Temple and Lehmann bounds for a sum of two powers in the g wave

In the continuum in three dimensions, H = −∇² + V(r) (ħ = 1, mass ½), with V(r) = r³ + 4√r. Bound the lowest level E with ℓ = 4, using N-term polynomials in r times r⁵ e^(−3.5r) or in r² times r⁵ e^(−0.9r²) as reduced radial functions. Errors are relative to the kinetic energy.

Bounds are rounded outwards (lower ones down, upper ones up), and Temple's parameter ρ is rounded down. Errors and the gap come from the printed numbers.

Temple's bound, E ≥ ⟨H⟩ − σ²/(ρ − ⟨H⟩) with σ² = ⟨H²⟩ − ⟨H⟩², follows from (H − E)(H − ρ) ≥ 0. It needs a ρ above ⟨H⟩ and no higher than the rest of this sector's spectrum. Interval arithmetic shows V ≥ −0.041 + 3.4225r². That harmonic potential, a constant plus b²r² with b = 1.85, adds b(4n + 11) to that constant for n nodes. It therefore has its second level at −0.041 + 1.85·15 ≈ 27.709, so take ρ = 27.7. For reference, node counting gives 20.78405110 < E < 20.78405111, with a kinetic energy near 9.87. The tables give the N-term Ritz upper bound, that state's variance and Temple bound, and Lehmann's lower bound. Brackets give errors from the middle of the node count's interval.

For u = r⁵ e^(−3.5r), Hu/u = 35/r − 12.25 + 4√r + r³. ⟨1/r⟩ = 0.7, ⟨√r⟩ = 138567√7 √π/524288 ≈ 1.239407 and ⟨r³⟩ = 1716/343 ≈ 5.002915, so ⟨H⟩ ≈ 22.2105. The square is 1225/r² − 857.5/r + 280/√r + 150.0625 − 98√r + 16r + 70r² − 24.5r³ + 8r^(7/2) + r⁶, so ⟨H²⟩ ≈ 666.94 − 600.25 + 231.36 + 150.06 − 121.46 + 25.14 + 188.57 − 122.57 + 56.10 + 49.01 ≈ 522.90 and σ² ≈ 29.59. Temple subtracts 29.59/5.489 ≈ 5.391.
With u normalized and ru added, the matrices of 1, H and H² are S ≈ [[1, 1.57143], [1.57143, 2.69388]], H ≈ [[22.2105, 33.9005], [33.9005, 58.9851]] and G ≈ [[522.901, 757.368], [757.368, 1349.9]]. From the unrounded entries, Ritz's equation is λ² − 54.6714λ + 716.502 ≈ 0. Lehmann's bound, the best Temple bound in the span, is the root below ρ of det(G − ρH − λ(H − ρS)), here λ² − 72.1636λ + 987.555 ≈ 0.
N | Ritz | its σ² | its Temple bound | Lehmann
1 | 22.22 (15%) | 29.6 | 16.81 (40%) | 16.81 (40%)
2 | 21.792 (10%) | 20.4 | 18.33 (25%) | 18.35 (25%)
3 | 20.96 (1.8%) | 6.741 | 19.95 (8.5%) | 20.31 (4.8%)
4 | 20.955 (1.7%) | 6.73 | 19.95 (8.5%) | 20.31 (4.8%)
6 | 20.805 (0.21%) | 1.32 | 20.61 (1.8%) | 20.703 (0.82%)
8 | 20.7865 (0.025%) | 0.283 | 20.745 (0.40%) | 20.765 (0.19%)
At N = 8 (70 ms), the Ritz state's innermost 1% of probability carries 19% of σ², and its outermost 1% carries 70%.

For u = r⁵ e^(−0.9r²), Hu/u = 19.8 + 4√r − 3.24r² + r³. ⟨√r⟩ ≈ 1.2994686, ⟨r²⟩ = 55/18 ≈ 3.0555556 and ⟨r³⟩ = 2560√5/(567√π) ≈ 5.6959605, so ⟨H⟩ ≈ 20.793835. The square is 392.04 + 158.4√r + 16r − 128.304r² − 25.92r^(5/2) + 39.6r³ + 8r^(7/2) + 10.4976r⁴ − 6.48r⁵ + r⁶, so ⟨H²⟩ ≈ 392.040000 + 205.835824 + 27.340611 − 392.040000 − 107.595999 + 225.560038 + 63.129386 + 115.830000 − 143.538206 + 45.974794 ≈ 432.53645 and σ² ≈ 0.1529. Temple subtracts 0.1529/6.906 ≈ 0.02214.
Adding r²u gives S ≈ [[1, 3.05556], [3.05556, 11.034]], H ≈ [[20.7938, 63.5053], [63.5053, 242.451]] and G ≈ [[432.536, 1320.38], [1320.38, 5418.12]]. From the unrounded entries, Ritz's equation is λ² − 49.366613λ + 594.13705 ≈ 0. Lehmann's is λ² − 50.401978λ + 615.47833 ≈ 0.
N | Ritz | its σ² | its Temple bound | Lehmann
1 | 20.7939 (0.10%) | 0.153 | 20.771 (0.13%) | 20.771 (0.13%)
2 | 20.7938 (0.099%) | 0.154 | 20.771 (0.13%) | 20.772 (0.12%)
3 | 20.78417 (0.0012%) | 0.00337 | 20.78368 (0.0038%) | 20.78370 (0.0036%)
4 | 20.784083 (0.00032%) | 0.00100 | 20.78393 (0.0012%) | 20.78393 (0.0012%)
6 | 20.78405169 (5.9×10⁻⁶%) | 0.0000308 | 20.7840472 (0.000040%) | 20.7840472 (0.000040%)
At N = 6 (70 ms), the Ritz state's innermost 1% of probability carries 50% of σ², and its outermost 1% carries 24%. The node count's ρ = 28.5 would take Lehmann's bound to 20.7840479 (0.000032%).

With ρ = 27.7, the tables give at best 20.7840472 ≤ E ≤ 20.78405169, a gap of 0.000045%.